Consistent marginals for the spin-(3/2, ½, 3/2) XX trimerized chain

Each cell n ∈ ℤ has spins aₙ, bₙ and cₙ of lengths 3/2, ½ and 3/2 (ħ = 1), and

H = Σₙ [aˣₙbˣₙ + aʸₙbʸₙ + bˣₙcˣₙ + bʸₙcʸₙ + 0.5 (cˣₙaˣₙ₊₁ + cʸₙaʸₙ₊₁)].

Bound the ground-state energy per cell, e, by requiring a cluster's density matrix to look translation invariant.

Gaps and percentages come from the printed, rounded numbers, unless stated otherwise.

On the consecutive sites a₁, b₁, c₁, a₂ (written a₁…a₂), sharing each term equally among its copies gives

K = aˣ₁bˣ₁ + aʸ₁bʸ₁ + bˣ₁cˣ₁ + bʸ₁cʸ₁ + (1/2) (cˣ₁aˣ₂ + cʸ₁aʸ₂),

whose translates add up to H. The lowest sectors of K begin at −3.0025 for total Sᶻ = 0 (24 states), −2.922 for ±1 (22) and −2.664 for ±2 (16). So e ≥ −3.0025 (bounds are verified and rounded outwards). Averaged over translations, the true state has the same reduced density matrix (marginal) on a₁ and a₂, and minimizing ⟨K⟩ under that condition raises the bound to −2.9895. To see what matters, each row below requires one more operator to have the same mean on all its copies in the cluster. Each was picked for its gain and simplicity, from up to 13 tried at that step.

operator | copies' means in the previous optimal density matrix | e ≥ | part of the full gain so far
(aᶻₙ)² | 0.47, 0.64 | −2.9895 | 100%

The multipliers of these conditions add terms that cancel between translates. Rounded, they give the certificate

K′ = aˣ₁bˣ₁ + aʸ₁bʸ₁ + bˣ₁cˣ₁ + bʸ₁cʸ₁ + 0.5 (cˣ₁aˣ₂ + cʸ₁aʸ₂) − 0.15 (aᶻ₁)² + 0.15 (aᶻ₂)².

The lowest sectors of K′ begin at −2.98951 for total Sᶻ = 0, −2.971 for ±1 and −2.780 for ±2. So e ≥ −2.9896. The last row's −2.9895 uses the multipliers before rounding, in a separate certificate.

On a₁…c₂, equal shares give −2.9555, and equal marginals on a₁b₁c₁ and a₂b₂c₂ give −2.9325.

operator | copies' means in the previous optimal density matrix | e ≥ | part of the full gain so far | lost if only this row is dropped (from unrounded values)
aˣₙbˣₙ + aʸₙbʸₙ | −0.88, −0.77 | −2.9415 | 61% | 49%
(aᶻₙ)² | 0.46, 0.70 | −2.9343 | 92% | 16%
(cᶻₙ)² | 0.69, 0.57 | −2.9327 | 99% | 7%

Rounded, the multipliers of these conditions give

K″ = 0.26 (aˣ₁bˣ₁ + aʸ₁bʸ₁) + 0.74 (aˣ₂bˣ₂ + aʸ₂bʸ₂) + 0.5 (bˣ₁cˣ₁ + bʸ₁cʸ₁) + 0.5 (bˣ₂cˣ₂ + bʸ₂cʸ₂) + 0.5 (cˣ₁aˣ₂ + cʸ₁aʸ₂) − 0.04 (aᶻ₁)² + 0.04 (aᶻ₂)² + 0.04 (cᶻ₁)² − 0.04 (cᶻ₂)².

The lowest sectors of K″ begin at −2.93282 for total Sᶻ = 0, −2.927 for ±1 and −2.894 for ±2. So e ≥ −2.9329. The last row's −2.9327 uses the multipliers before rounding, and the full −2.9325 uses all the conditions, in separate certificates.

Matrix-product states of bond dimension χ give e ≤ −2.856 (χ = 2), −2.879 (χ = 4), −2.882 (χ = 8) and −2.883 (χ = 16 to 32). The best product state found has −2.625, so the correlation energy is about 0.258. The table's three lower bounds impose no condition, equal means for the terms of H, and equal marginals. The gap from the third to −2.883 is given relative to the correlation energy.

best cluster tried of each length | states | no condition | terms of H | marginals | gap | time
a₁…a₂ | 128 | −3.0025 | −3.0025 | −2.9895 | 41% | 0.2 s
c₁…a₃ | 512 | −2.935 | −2.935 | −2.934 | 20% | 0.6 s
a₁…c₂ | 1024 | −2.9555 | −2.941 | −2.9325 | 19% | 2 s
b₁…b₃ | 2048 | −2.983 | −2.922 | −2.921 | 15% | 14 s

Hence −2.921 ≤ e ≤ −2.883. The lower bound comes from the marginals on b₁…b₃, by a separate certificate that is not printed. On b₁…b₃, operators outside H close 3% of the gap left at −2.922.

uncertified mean | optimum on 4 spins | on 7 | trial state
aˣₙbˣₙ + aʸₙbʸₙ | −0.893 | −0.826 | −0.814
bˣₙcˣₙ + bʸₙcʸₙ | −0.804 | −0.826 | −0.814
cˣₙaˣₙ₊₁ + cʸₙaʸₙ₊₁ | −2.584 | −2.536 | −2.512
(aᶻₙ)² | 0.568 | 0.678 | 0.686

The optimum has entropy under 0.01 bits on a₁…a₂ but 1.63 on a₁, a drop that no translation-invariant state can have. On b₁…b₃ the drop is 0.88 bits.

With coefficient g on O = cˣₙaˣₙ₊₁ + cʸₙaʸₙ₊₁, equal marginals within b₁…b₃ and freshly optimized trial states with χ ≤ 16 give:

g | e ≥ | e ≤ | product state | gap | ⟨O⟩ at the optimum | in the trial state
0.25 | −2.295 | −2.265 | −2.063 | 15% | −2.453 | −2.409
0.5 | −2.921 | −2.883 | −2.625 | 15% | −2.536 | −2.512
0.75 | −3.560 | −3.517 | −3.188 | 13% | −2.576 | −2.560
1 | −4.208 | −4.161 | −3.750 | 11% | −2.601 | −2.590
1.5 | −5.517 | −5.467 | −4.875 | 8.4% | −2.633 | −2.628